Casimir bounds for spins 1 on a polyhedron of 10 triangles and 3 quadrilaterals

All 10 sites have spin s = 1. H = Σ J Sᵢ·Sⱼ over 21 bonds:
J = 1 on the path 1–2–…–10, 1–3, 1–6, 2–5, 4–6, 4–7, 4–8, 5–8, 5–10, 6–10, 7–9, 7–10, 8–10
Bound E₀, the lowest of its 59,049 energies, by splitting H into solvable pieces.

Bounds are rounded outwards (lower ones down, upper ones up). Gaps, the slack and its shares come from the printed numbers.

If H is a sum of pieces, E₀ is at least the sum of their lowest eigenvalues. S(A) sums the spins on the sites A, so S(A)² = Σ s(s+1) + 2Σ Sᵢ·Sⱼ. Two such spins of sizes a and b, coupled to c (written a ⊗ b → c), have S(A)·S(B) = [c(c+1) − a(a+1) − b(b+1)]/2. Images are under the 6 symmetries generated by (1 2)(5 6)(7 8) and (1 3 2)(4 5 6)(7 8 10).

Minimizing each bond, E₀ ≥ −21×1×(1 + 1) = −42. That would need S₄·S(3,5,6,7,8) = −5×2 = −10, below its minimum −6.

A star is a site with some of its neighbours. A linear program shares the couplings among stars:
  0.5 S₄·S(3,5,6,7,8) ≥ −0.5×1×(5 + 1) = −3; likewise S₅·S(2,4,6,8,10) and S₆·S(1,4,5,7,10)
  0.5 S₇·S(4,6,8,9,10) ≥ −0.5×1×(5 + 1) = −3; likewise S₈·S(4,5,7,9,10) and S₁₀·S(5…9)
  0.5 S₁·S(2,3,6) ≥ −0.5×1×(3 + 1) = −2; likewise S₂·S(1,3,5) and S₃·S(1,2,4)
  0.5 S₉·S(7,8,10) ≥ −0.5×1×(3 + 1) = −2
Pairs in several pieces get their full J: 2×0.5 = 1 on 1–2, 1–6, 4–5, 4–7, 7–8, 7–9 (and pairs equivalent by symmetry). So E₀ ≥ −3×3 − 3×3 − 3×2 − 2 = −26. No weights do better: ⟨Sᵢ·Sⱼ⟩ = −1 on 1–2, 1–3, 2–3, 4–5, 4–6, 4–7, 4–8, 5–6, 5–8, 5–10, 6–7, 6–10; −2 on 1–6, 2–5, 3–4; −4/3 on 7–8, 7–9, 7–10, 8–9, 8–10, 9–10 obeys all such inequalities at this energy. But it makes S(7,8,9,10)² = 8 + 2×(−6×4/3) = −8, below its minimum 0.

Adding triangles and tetrahedra:
  0.5 S₄·S(3,5,7,8) ≥ −0.5×1×(4 + 1) = −2.5 [6 images]
  0.5 S(7,8,9,10)² ≥ 0
  0.5 S(1,2,3)² ≥ 0
Pairs in several pieces get their full J: 2×0.5 = 1 on 1–6, 4–5, 4–7 (and pairs equivalent by symmetry). Subtract the squares' s(s+1) terms, 3.5×2 = 7. So E₀ ≥ −6×2.5 − 7 = −22. Bicliques such as S(4,10)·S(5,6,7,8) gain nothing.

S(A)², S(B)² and S(A)·S(B) commute, so mixed pieces are solvable too, bonded or not:
  −0.12 S₄·S(1,2,5,6,10) + 0.035 S(1,2,5,6,10)² is least at 1 ⊗ 1 → 2: −0.12×1 + 0.035×2 = −0.05 [3 images]
  0.44 S₄·S(3,5,6,7,8) + 0.055 S(3,5,6,7,8)² is least at 1 ⊗ 4 → 3: 0.44×(−5) + 0.055×20 = −1.1 [3 images]
  0.18 S₇·S(4,6,8,9,10) + 0.04 S(4,6,8,9,10)² is least at 1 ⊗ 2 → 1: 0.18×(−3) + 0.04×6 = −0.3 [3 images]
  −0.09 S₁·S(4,5,7,10) + 0.015 S(4,5,7,10)² is least at 1 ⊗ 3 → 4: −0.09×3 + 0.015×12 = −0.09 [3 images]
  0.21 S(1,2)·S(3,5,6) + 0.21 S(1,2)² + 0.035 S(3,5,6)² is least at 2 ⊗ 3 → 1: 0.21×(−8) + 0.21×6 + 0.035×12 = 0 [3 images]
  −0.25 S₄·S(1,2,9,10) + 0.045 S(1,2,9,10)² is least at 1 ⊗ 2 → 3: −0.25×2 + 0.045×6 = −0.23 [3 images]
  0.09 S(4,10)·S(7,8,9) − 0.035 S(4,10)² + 0.075 S(7,8,9)² is least at 2 ⊗ 1 → 1: 0.09×(−3) − 0.035×6 + 0.075×2 = −0.33 [3 images]
  −0.18 S₁·S(7,9,10) + 0.045 S(7,9,10)² is least at 1 ⊗ 2 → 3: −0.18×2 + 0.045×6 = −0.09 [3 images]
Pairs in several pieces get their full J: 0.42 + 2×0.21 + 0.09 + 0.07 = 1 on 1–2; 0.21 + 0.11 + 2×0.07 − 0.09 − 0.12 − 0.25 = 0 on 1–4; 0.44 + 2×0.21 + 2×0.07 = 1 on 1–6; 0.11 + 0.09 + 0.07 − 0.09 − 0.18 = 0 on 1–7; 2×0.09 − 0.18 = 0 on 1–9; 2×0.44 + 0.11 + 0.08 + 2×0.07 + 0.03 − 2×0.12 = 1 on 4–5; 0.44 + 0.18 + 0.11 + 0.09 + 0.08 + 0.07 + 0.03 = 1 on 4–7; 0.09 + 2×0.08 − 0.25 = 0 on 4–9; 2×0.11 + 2×0.08 + 2×0.03 − 0.07 − 0.12 − 0.25 = 0 on 4–10; 2×0.18 + 0.15 + 0.11 + 3×0.09 + 0.08 + 0.03 = 1 on 7–8; 0.18 + 2×0.15 + 4×0.09 + 2×0.08 = 1 on 7–9 (and pairs equivalent by symmetry). Subtract the squares' s(s+1) terms, 5.115×2 = 10.23. So E₀ ≥ −3×0.05 − 3×1.1 − 3×0.3 − 3×0.09 − 3×0.23 − 3×0.33 − 3×0.09 − 10.23 = −16.8.

Any state's mean energy bounds E₀ from above. A collinear state with 2, 3, 6, 7, 8 down frustrates 2–3, 4–5, 5–10, 6–7, 7–8, 9–10 and gives −15×1 + 6×1 = −9. In a coupled state Sᵢ acts as gᵢS(A) (projection theorem), with g = 1 at first. Joining A to B adds the energy K times the product S(A)·S(B), where K = Σ J gᵢgⱼ over the bonds between them:
  Align S(3,5) to 2: g = 1/2.
  Align S(4,10) to 2: g = 1/2.
  Align S(7,8) to 2: g = 1/2, inner bonds 1×1 = 1.
  S(7,8) with S₉, 2 ⊗ 1 → 1: product (2 − 6 − 2)/2 = −3, K = 2×1×(1/2) = 1, energy −3; g scales by (6 − 3)/2 = 3/2 and −1/2.
  S(4,10) with S(7,8,9), 2 ⊗ 1 → 1: product (2 − 6 − 2)/2 = −3, K = 4×1×(1/2)×(3/4) + 1×(−1/2)×(1/2) = 1.25, energy −3.75; g scales by (6 − 3)/2 = 3/2 and −1/2.
  S₁ with S(4,7,8,9,10), 1 ⊗ 1 → 2: product (6 − 2 − 2)/2 = 1, K = 0, energy 0; g scales by 1/2 and 1/2.
  S(1,4,7,8,9,10) with S₆, 2 ⊗ 1 → 1: product (2 − 6 − 2)/2 = −3, K = 1×(1/2) + 2×1×(3/8) + 1×(−3/16) = 1.0625, energy −3.1875; g scales by (6 − 3)/2 = 3/2 and −1/2.
  S₂ with S(3,5), 1 ⊗ 2 → 1: product (2 − 2 − 6)/2 = −3, K = 2×1×(1/2) = 1, energy −3; g scales by (2 − 3)/2 = −1/2 and 3/2.
  S(1,4,6…10) with S(2,3,5), 1 ⊗ 1 → 0: product (0 − 2 − 2)/2 = −2, K = 2×1×(−1/2)×(3/4) + 1×(3/4)×(3/4) + 3×1×(9/16)×(3/4) + 1×(−9/32)×(3/4) = 111/128, energy −111/64.
So E₀ ≤ 1 − 2×3 − 3.75 − 3.1875 − 111/64 = −875/64, with S = 0.

method | certified E₀ | relative gap to −15.283
21 bonds | ≥ −42.000 | 175%
+ 172 stars | ≥ −26.000 | 70%
+ 13 triangles and tetrahedra | ≥ −22.000 | 44%
+ 42 bicliques | ≥ −22.000 | 44%
24 pieces as above | ≥ −16.800 | 9.9%
best mixed pieces found (0.2 s) | ≥ −16.758 | 9.7%
SDP, ⟨O†O⟩ ≥ 0 for O linear in the spins (12 moments, <0.1 s) | ≥ −21.945 | 44%
SDP, O quadratic (216 moments, 0.1 s) | ≥ −15.937 | 4.3%
collinear | ≤ −9.000 | 41%
coupled | ≤ −13.671 | 11%
matrix-product state (51 multiplets kept, S = 0, 0.5 s) | ≤ −15.283 | 0

Uncertified ⟨Sᵢ·Sⱼ⟩, averaged over images, in the matrix-product state (coupled state in brackets): −0.729 (−0.625) on 1–2, −1.412 (−1.281) on 1–6, −0.593 (−0.406) on 4–5, −0.621 (−0.539) on 4–7, −0.448 (−0.417) on 7–8, −0.671 (−0.750) on 7–9. The last split's slack, −15.283 + 16.8 = 1.517, divides among its pieces by how far their means in that state (from unrounded correlations) exceed their minima:
piece | mean | minimum | share with images
−0.12 S₄·S(1,2,5,6,10) + 0.035 S(1,2,5,6,10)² | 0.034 | −0.05 | 17%
0.09 S(4,10)·S(7,8,9) − 0.035 S(4,10)² + 0.075 S(7,8,9)² | −0.253 | −0.33 | 15%
−0.18 S₁·S(7,9,10) + 0.045 S(7,9,10)² | −0.016 | −0.09 | 15%
0.44 S₄·S(3,5,6,7,8) + 0.055 S(3,5,6,7,8)² | −1.028 | −1.1 | 14%
0.21 S(1,2)·S(3,5,6) + 0.21 S(1,2)² + 0.035 S(3,5,6)² | 0.069 | 0 | 14%
−0.25 S₄·S(1,2,9,10) + 0.045 S(1,2,9,10)² | −0.175 | −0.23 | 11%
0.18 S₇·S(4,6,8,9,10) + 0.04 S(4,6,8,9,10)² | −0.253 | −0.3 | 9%
−0.09 S₁·S(4,5,7,10) + 0.015 S(4,5,7,10)² | −0.062 | −0.09 | 6%
Rounding makes the shares total 101%.